Making a bootstrap see the offset charge of two capacitively coupled Josephson junctions

Superconducting islands 1 and 2 and the ground, 0, are joined by the junctions 1–2 and 2–0. A junction of the default area, 1, has capacitance C and Josephson energy 0.5, in units of e²/2C. A further capacitance 2C joins 1–0. H = 4(n − g)ᵀc⁻¹(n − g) + V, where c is the capacitance matrix in units of C, nⱼ = −i ∂/∂φⱼ counts Cooper pairs, with no cut-off, the offset charges are g = (0.1, 0.5), and
  V = −0.5 cos φ₂ − 0.5 cos(φ₁ − φ₂).
Bound the ground energy E₀.

Bounds, including those on the charging energy, ε and the shift, are rounded outwards (lower ones down, upper ones up). Gaps and percentages come from the printed numbers.

Here c = [3, −1; −1, 2], so the charging energy at g = 0 is 1.6n₁² + 1.6n₁n₂ + 2.4n₂². With the offsets it is 1.6n₁² + 1.6n₁n₂ + 2.4n₂² − 1.12n₁ − 2.56n₂ + 0.696. With uⱼ = exp(iφⱼ), n − g has the same commutators as n, so squares alone can't prove more than the ground energy at g = 0. But charges are integers, which makes each of these products P nonnegative:
  n₁(n₁ − 1), n₂(n₂ − 1), (n₁ + n₂)(n₁ + n₂ − 1), (n₁ − n₂)(n₁ − n₂ + 1)

Subtracting
  1.2n₂(n₂ − 1) + 0.5(n₁ + n₂)(n₁ + n₂ − 1)
leaves the charging energy 1.1n₁² + 0.6n₁n₂ + 0.7n₂² − 0.62n₁ − 0.86n₂ + 0.696, which is at least 0.4155 for all real n. Its offset can only raise the energy, so E₀ ≥ 0.4155 + min ε, where ε is the local energy of any exp F under 1.1n₁² + 0.6n₁n₂ + 0.7n₂² + V. Take
  F = 0.4 cos φ₂ + 0.3 cos(φ₁ − φ₂)
  ∂₁F = −0.3 sin(φ₁ − φ₂)
  ∂₂F = −0.4 sin φ₂ + 0.3 sin(φ₁ − φ₂)
  ε = −0.11 − 0.048 cos φ₁ − 0.22 cos φ₂ − 0.14 cos(φ₁ − φ₂) + 0.056 cos 2φ₂ + 0.048 cos(φ₁ − 2φ₂) + 0.054 cos(2φ₁ − 2φ₂)
A sum of squares proves ε ≥ −0.43, so E₀ ≥ −0.0145. With more harmonics,
  F = 0.06 cos φ₁ + 0.55 cos φ₂ + 0.35 cos(φ₁ − φ₂) − 0.03 cos 2φ₂ − 0.01 cos(φ₁ − 2φ₂) − 0.01 cos(2φ₁ − 2φ₂)
  ε = −0.18299 − 0.01198 cos φ₁ − 0.1031 cos φ₂ + 0.0015 cos 2φ₁ + 0.0183 cos(φ₁ + φ₂) − 0.07545 cos(φ₁ − φ₂) + 0.022175 cos 2φ₂ + 0.0212 cos(2φ₁ − φ₂) − 0.00108 cos(φ₁ + 2φ₂) + 0.05204 cos(φ₁ − 2φ₂) − 0.0231 cos 3φ₂ + 0.0252 cos(2φ₁ − 2φ₂) − 0.01445 cos(φ₁ − 3φ₂) + 0.00126 cos 4φ₂ − 0.00096 cos(3φ₁ − 2φ₂) − 0.01 cos(2φ₁ − 3φ₂) + 0.00066 cos(φ₁ − 4φ₂) − 0.0084 cos(3φ₁ − 3φ₂) + 0.000615 cos(2φ₁ − 4φ₂) + 0.00032 cos(3φ₁ − 4φ₂) + 0.00024 cos(4φ₁ − 4φ₂)
Now ε ≥ −0.33, so E₀ ≥ 0.0855. On the charge states (−1, 1), (−1, 2), (0, 0), (0, 1), (1, 0),
  H = [1.656, −0.25, −0.25, 0, 0; −0.25, 4.696, 0, −0.25, 0; −0.25, 0, 0.696, −0.25, 0; 0, −0.25, −0.25, 0.536, −0.25; 0, 0, 0, −0.25, 1.176],
and the vector (0.14, 0.06, 0.68, 1, 0.28) gives E₀ ≤ 0.280.

Level L imposes ⟨O†O⟩ ≥ 0 on products of up to L of V's exponentials, or up to L − 1 and one charge, and ⟨O†PO⟩ ≥ 0 on products of up to L − 1. The duals are checked exactly. The gap is the distance to the best upper bound, relative to the shift E₀(g) − E₀(0) ≈ 0.360.

L | free moments | lower bound without P | with P | gap | seconds
1 | 15 | −0.21 | 0.06 | 0.55 | 0.02
2 | 67 | −0.1053 | 0.2491 | 0.020 | 0.1
3 | 167 | −0.10387 | 0.25597 | 8.1×10⁻⁴ | 2
4 | 315 | −0.103845 | 0.256236 | 6.9×10⁻⁵ | 16

A trial state with all |nⱼ| ≤ 15 gives E₀ ≤ 0.256261. At g = 0, the last bound without P and a similar trial state put E₀(0) in [−0.103845, −0.103844], so the shift lies in [0.360080, 0.360106]. At level 2 the heaviest term with P is about 1.2 O†PO, with P = n₂(n₂ − 1) and O ≈ 1 − 0.1u₂⁻¹ − 0.1u₁u₂⁻¹ − 0.1u₁⁻¹u₂, rounded to tenths and without any smaller terms.

kept at level 2 (selected cases) | lower bound | part of the full gain
no P | −0.1053 | 0%
only ⟨P⟩ ≥ 0 | 0.1590 | 74.6%
only single islands' P | 0.1722 | 78.3%
only P = n₁(n₁ − 1) | −0.0930 | 3.5%
only P = n₂(n₂ − 1) | 0.1684 | 77.2%
only P = (n₁ + n₂)(n₁ + n₂ − 1) | 0.0863 | 54.1%
everything | 0.2491 | 100%

The last optimum without P has ⟨n⟩ = g, and its least ⟨P⟩ is ⟨(n₁ + n₂)(n₁ + n₂ − 1)⟩ = −0.22, which no integer charge allows.

As the first offset varies:

g₁ | E₀, from level 2 and a trial state
0 | [0.2508, 0.2589]
0.2 | [0.2460, 0.2523]
0.3 | [0.2460, 0.2523]
0.4 | [0.2491, 0.2563]